Three-spin clusters in a Heisenberg magnet on a graph of six sites and nine bonds

Site i has spin sᵢ and spin vector Sᵢ (ħ = 1). Enclose the lowest eigenvalue E₀ of
  (a) H = S₁·S₂ + S₁·S₃ + S₂·S₄ + S₃·S₄ + S₃·S₅ + S₃·S₆ + S₄·S₅ + S₄·S₆ + S₅·S₆, with all spins 1/2
  (b) H = 3S₁·S₂ + S₁·S₃ + S₂·S₄ + S₃·S₄ + 3S₃·S₅ + 6S₃·S₆ + 3S₄·S₅ + 6S₄·S₆ + 6S₅·S₆, with all spins 1/2
  (c) H = 4S₁·S₂ + 3S₁·S₃ + 3S₂·S₄ + 4S₃·S₄ + 4S₃·S₅ + 2S₃·S₆ + 4S₄·S₅ + 2S₄·S₆ + 2S₅·S₆, with all spins 1/2

Bounds are rounded outwards (lower ones down, upper ones up). Percentages come from the rounded numbers as printed.

(a) Giving each term its own lowest eigenvalue, E₀ ≥ −27/4. On the doublets of three spins ½, the swaps 2Sᵢ·Sⱼ + ½ act as reflections in mirrors 60° apart. So a cluster with couplings u, v, w has the levels −(u + v + w)/4 ± R/2, with R² = u² + v² + w² − uv − uw − vw, and a quartet at (u + v + w)/4. Split H into these parts:
  (1/2)S₁·S₂ + S₁·S₃ has R² = 1/4 + 1 − 1/2 = 3/4, minimum −3/8 − √3/4
  (1/2)S₁·S₂ + S₂·S₄ has R² = 3/4, minimum −3/8 − √3/4
  (1/2)S₃·S₄ + (1/2)S₃·S₅ + (1/2)S₄·S₅ has R² = 1/4 + 1/4 + 1/4 − 1/4 − 1/4 − 1/4 = 0, minimum −3/8
  (1/2)S₃·S₄ + (1/2)S₃·S₆ + (1/2)S₄·S₆ has R² = 0, minimum −3/8
  (1/2)S₃·S₅ + (1/2)S₃·S₆ + (1/2)S₅·S₆ has R² = 0, minimum −3/8
  (1/2)S₄·S₅ + (1/2)S₄·S₆ + (1/2)S₅·S₆ has R² = 0, minimum −3/8
The shared terms add up: 1/2 + 1/2 = 1 for S₁·S₂, S₃·S₄, S₃·S₅, S₄·S₅, S₃·S₆, S₄·S₆, S₅·S₆. So E₀ ≥ −9/4 − √3/2 ≥ −3.1161.

For an upper bound, take the state with
  S₁ + S₄ (spin 1) and S₂ + S₃ (spin 1) coupled to spin 0, with scalar product −2
  the singlet S₅·S₆ = −3/4
In a group of sites at its largest spin p, Sᵢ acts as sᵢ/p times the group's spin, and an inner bond gives sᵢsⱼ. A bond between separate factors of the state gives ⟨Sᵢᶻ⟩⟨Sⱼᶻ⟩. This gives ⟨H⟩ = −1/2 − 1/2 − 1/2 − 1/2 − 3/4 = −11/4 = −2.75.

Hence −3.1161 ≤ E₀ ≤ −2.75, a gap of 13% of the trial energy's depth below the spectrum's mean (at 0). Numerically (uncertified) E₀ ≈ −2.7500, so the lower bound has all of the slack.

(b) Term by term, E₀ ≥ −45/2. Split H into these parts:
  (3/2)S₁·S₂ + S₁·S₃ has R² = 9/4 + 1 − 3/2 = 7/4, minimum −5/8 − √7/4
  (3/2)S₁·S₂ + S₂·S₄ has R² = 7/4, minimum −5/8 − √7/4
  S₃·S₄ + 3S₃·S₆ + 3S₄·S₆ has R² = 1 + 9 + 9 − 3 − 3 − 9 = 4, minimum −11/4
  3S₃·S₅ + 3S₃·S₆ + 3S₅·S₆ has R² = 9 + 9 + 9 − 9 − 9 − 9 = 0, minimum −9/4
  3S₄·S₅ + 3S₄·S₆ + 3S₅·S₆ has R² = 0, minimum −9/4
Here 3/2 + 3/2 = 3 for S₁·S₂; 3 + 3 = 6 for S₃·S₆, S₄·S₆, S₅·S₆. So E₀ ≥ −17/2 − √7/2 ≥ −9.8229.

For an upper bound, take the state with
  S₅ + S₆ (spin 1) and S₃ + S₄ (spin 1) coupled to spin 0, with scalar product −2
  the singlet S₁·S₂ = −3/4
This gives ⟨H⟩ = 3·(−3/4) + 1/4 + 3·(−1/2) + 6·(−1/2) + 3·(−1/2) + 6·(−1/2) + 6·(1/4) = −19/2 = −9.5.

Hence −9.8229 ≤ E₀ ≤ −9.5, a gap of 3.4% of the trial energy's depth below the spectrum's mean (at 0). Numerically E₀ ≈ −9.5227, so the lower bound has 93% of the slack.

(c) Term by term, E₀ ≥ −21. Split H into these parts:
  2S₁·S₂ + 3S₁·S₃ has R² = 4 + 9 − 6 = 7, minimum −5/4 − √7/2
  2S₁·S₂ + 3S₂·S₄ has R² = 7, minimum −5/4 − √7/2
  3S₃·S₄ + 3S₃·S₅ + 3S₄·S₅ has R² = 0, minimum −9/4
  S₃·S₄ + S₃·S₆ + S₄·S₆ has R² = 1 + 1 + 1 − 1 − 1 − 1 = 0, minimum −3/4
  S₃·S₅ + S₃·S₆ + S₅·S₆ has R² = 0, minimum −3/4
  S₄·S₅ + S₄·S₆ + S₅·S₆ has R² = 0, minimum −3/4
Here 2 + 2 = 4 for S₁·S₂; 3 + 1 = 4 for S₃·S₄, S₃·S₅, S₄·S₅; 1 + 1 = 2 for S₃·S₆, S₄·S₆, S₅·S₆. So E₀ ≥ −7 − √7 ≥ −9.6458.

For an upper bound, take 3a + 2b, where a = (1,2)(3,4)(5,6), b = (1,3)(2,4)(5,6) are products of singlets (↑↓ − ↓↑)/√2. Between two of them, Sᵢ·Sⱼ is −3/4 or 3/4 times the overlap if their bonds link i to j in an odd or even number of steps, and otherwise 0. So
  ⟨a|H|a⟩ = (3/4)(−4 − 4 − 2) = −15/2
  ⟨a|b⟩ = 1/2, ⟨a|H|b⟩ = (3/8)(−4 − 3 − 3 − 4 − 2) = −6
  ⟨b|H|b⟩ = (3/4)(−3 − 3 − 2) = −6
and ⟨H⟩ = [9·(−15/2) + 12·(−6) + 4·(−6)]/[9 + 12·(1/2) + 4] = −327/38 ≤ −8.6052.

Hence −9.6458 ≤ E₀ ≤ −8.6052, a gap of 12% of the trial energy's depth below the spectrum's mean (at 0). Numerically E₀ ≈ −8.6533, so the lower bound has 95% of the slack.